Temple and Lehmann bounds for a sum of inverse powers in the p wave

In the continuum in three dimensions, H = −∇² + V(r) (ħ = 1, mass ½), with V(r) = −1/√r − 2/r. Bound the lowest level E with ℓ = 1, using N-term polynomials in r times r² e^(−0.7r) or in r² times r² e^(−0.09r²) as reduced radial functions. Errors are relative to the binding energy.

Bounds are rounded outwards (lower ones down, upper ones up), and Temple's parameter ρ is rounded down. Errors and the gap come from the printed numbers.

Temple's bound, E ≥ ⟨H⟩ − σ²/(ρ − ⟨H⟩) with σ² = ⟨H²⟩ − ⟨H⟩², follows from (H − E)(H − ρ) ≥ 0. It needs a ρ above ⟨H⟩ and no higher than the rest of this sector's spectrum. Interval arithmetic shows V ≥ −0.2101 − 3.19/r. That Coulomb potential, a constant plus −b/r with b = 3.19, adds −b²/(2n + 4)² to that constant for n nodes. It therefore has its second level at −0.2101 − (3.19/6)² ≈ −0.4928, so take ρ = −0.5. For reference, node counting gives −0.784013180 < E < −0.784013178. The tables give the N-term Ritz upper bound, that state's variance and Temple bound, and Lehmann's lower bound. Brackets give errors from the middle of the node count's interval.

For u = r² e^(−0.7r), Hu/u = 0.8/r − 1/√r − 0.49. ⟨1/r⟩ = 7/20 = 0.35 and ⟨1/√r⟩ = 7√35 √π/128 ≈ 0.57345194, so ⟨H⟩ ≈ −0.78345194. The square is 0.64/r² − 1.6/r^(3/2) + 0.216/r + 0.98/√r + 0.2401, so ⟨H²⟩ ≈ 0.104533333 − 0.367009244 + 0.075600000 + 0.561982905 + 0.240100000 ≈ 0.615206994 and σ² ≈ 0.00141005. Temple subtracts 0.00141005/0.283452 ≈ 0.004975.
With u normalized and ru added, the matrices of 1, H and H² are S ≈ [[1, 3.57143], [3.57143, 15.3061]], H ≈ [[−0.783452, −2.79324], [−2.79324, −10.8842]] and G ≈ [[0.615207, 2.17037], [2.17037, 8.3336]]. From the unrounded entries, Ritz's equation is λ² + 1.146231λ + 0.2842111 ≈ 0. Lehmann's bound, the best Temple bound in the span, is the root below ρ of det(G − ρH − λ(H − ρS)), here λ² + 0.1759188λ − 0.4786399 ≈ 0.
N | Ritz | its σ² | its Temple bound | Lehmann
1 | −0.78345 (0.072%) | 0.00141 | −0.7885 (0.57%) | −0.7885 (0.57%)
2 | −0.78347 (0.069%) | 0.00160 | −0.7892 (0.66%) | −0.7854 (0.18%)
3 | −0.783946 (0.0086%) | 0.000320 | −0.7851 (0.14%) | −0.78441 (0.051%)
4 | −0.7840053 (0.0010%) | 0.0000720 | −0.78426 (0.031%) | −0.78413 (0.015%)
6 | −0.78401261 (0.000073%) | 0.0000130 | −0.784059 (0.0058%) | −0.784035 (0.0028%)
8 | −0.78401306 (0.000015%) | 4.39×10⁻⁶ | −0.784029 (0.0020%) | −0.7840204 (0.00092%)
At N = 8 (50 ms), the Ritz state's innermost 1% of probability carries 95% of σ², and its outermost 1% carries under 1%. The node count's ρ = −0.468 would take Lehmann's bound to −0.7840195 (0.00081%).

For u = r² e^(−0.09r²), Hu/u = −2/r − 1/√r + 0.9 − 0.0324r². ⟨1/r⟩ = 0.4√2/√π ≈ 0.319154, ⟨1/√r⟩ ≈ 0.555153 and ⟨r²⟩ = 125/9 ≈ 13.8889, so ⟨H⟩ ≈ −0.743461. The square is 4/r² + 4/r^(3/2) − 2.6/r − 1.8/√r + 0.81 + 0.1296r + 0.0648r^(3/2) − 0.05832r² + 0.00104976r⁴, so ⟨H²⟩ ≈ 0.480000 + 0.764228 − 0.829800 − 0.999276 + 0.810000 + 0.459582 + 0.449674 − 0.810000 + 0.283500 ≈ 0.607908 and σ² ≈ 0.05517. Temple subtracts 0.05517/0.2435 ≈ 0.2266.
Adding r²u gives S ≈ [[1, 13.8889], [13.8889, 270.062]], H ≈ [[−0.743461, −10.2817], [−10.2817, −163.639]] and G ≈ [[0.607908, 8.11713], [8.11713, 123.345]]. From the unrounded entries, Ritz's equation is λ² + 1.02145λ + 0.206652 ≈ 0. Lehmann's is λ² + 0.718700λ − 0.227515 ≈ 0.
N | Ritz | its σ² | its Temple bound | Lehmann
1 | −0.743 (5.2%) | 0.0552 | −0.971 (24%) | −0.971 (24%)
2 | −0.743 (5.2%) | 0.0558 | −0.973 (24%) | −0.957 (22%)
3 | −0.770 (1.8%) | 0.0382 | −0.912 (16%) | −0.867 (11%)
4 | −0.771 (1.7%) | 0.0378 | −0.911 (16%) | −0.866 (10%)
6 | −0.7784 (0.72%) | 0.0288 | −0.882 (12%) | −0.838 (6.9%)
8 | −0.7808 (0.41%) | 0.0230 | −0.863 (10%) | −0.826 (5.4%)
At N = 8 (80 ms), the Ritz state's innermost 1% of probability carries 70% of σ², and its outermost 1% carries 2%.

With ρ = −0.5, the tables give at best −0.7840204 ≤ E ≤ −0.78401306, a gap of 0.00094%.